Temple and Schur bounds for Cu₄ as a centred triangle

All 4 sites are Cu²⁺ (s = 1/2). H = Σ J Sᵢ·Sⱼ over 6 bonds (model values, cm⁻¹):
J = −25 on 2–4
J = −20 on 2–3, 3–4
J = 10 on 1–2, 1–3
J = 9 on 1–4
Bound E(S), the lowest energy of total spin S, and find the ground state's spin.

Bounds are rounded outwards (lower ones down, upper ones up), and the squared elements w and the terms of Schur's sum are rounded up. Errors and differences come from the printed numbers.

With S(…) summing spins, H is H₀ = −25 S₂·S₄ − 20 S(2,4)·S₃ + 10 S₁·S(2,3,4) plus V = −S₁·S₄. If S(2,4) and S(2,3,4) have spins a and b, H₀ has Kambe's levels ε = −2.5 a(a+1) − 15 b(b+1) + 5 S(S+1) + 22.5. Also −S₁·S₄ ≥ −(1/2)×(1/2) = −0.25.

By Weyl, a sector's nth level is at least its nth ε − 0.25; ρ is this bound for n = 2. Its first Kambe state has ⟨H⟩ = η ≥ E, where each bond of V adds J × projection factors × the dot product of the groups it joins. V's squared elements w to other states follow from 6j symbols, and only nonzero ones are listed. Temple gives E ≥ η − Σw/(ρ − η) if η < ρ. The Schur complement gives E ≥ L if L < ρ and Σ w/(ε − 0.25 − L) ≤ η − L.

S = 1, 3 multiplets: (a, b) = (1, 3/2) at ε = −28.75, (1, 1/2) at 16.25, (0, 1/2) at 21.25.
  η = −28.75 − 1×(1/3)×(−5/4) = −85/3, between −28.3333334 and −28.3333333, and ρ = 16.
  To (1, 1/2) at 16.25: w < 0.055556
  To (0, 1/2) at 21.25: w < 0.16667
  Temple: E ≥ −28.3333334 − 0.222226/44.3333333 ≥ −28.33835.
  Schur: L = −28.337965 works, as 0.055556/44.337965 + 0.16667/49.337965 ≤ 0.0012531 + 0.0033782 = 0.0046313 ≤ 0.0046316.

S = 2, 1 multiplet: (a, b) = (1, 3/2) at ε = −8.75.
  η = −8.75 − 1×(1/3)×(3/4) = −9, which is E.

Diagonalization certifies −28.337933 ≤ E(1) ≤ −28.337932. Errors from that upper end, relative to η − E ≈ −28.3333333 + 28.337932 = 0.0045987, with Schur and Ritz keeping the lowest Kambe states exactly:
  Weyl: ≥ −29 (14397%)
  Temple: ≥ −28.33835 (9.1%)
  1 state: ≥ −28.337965 (0.72%), ≤ −28.3333333 (100%)
  2 states: ≥ −28.337950 (0.39%), ≤ −28.33458 (73%)

For other spins Weyl gives E(0) ≥ 6 from (1, 1/2). So S = 1 is lowest, by between −9 + 28.337932 = 19.337932 and −9 + 28.337933 = 19.337933 cm⁻¹.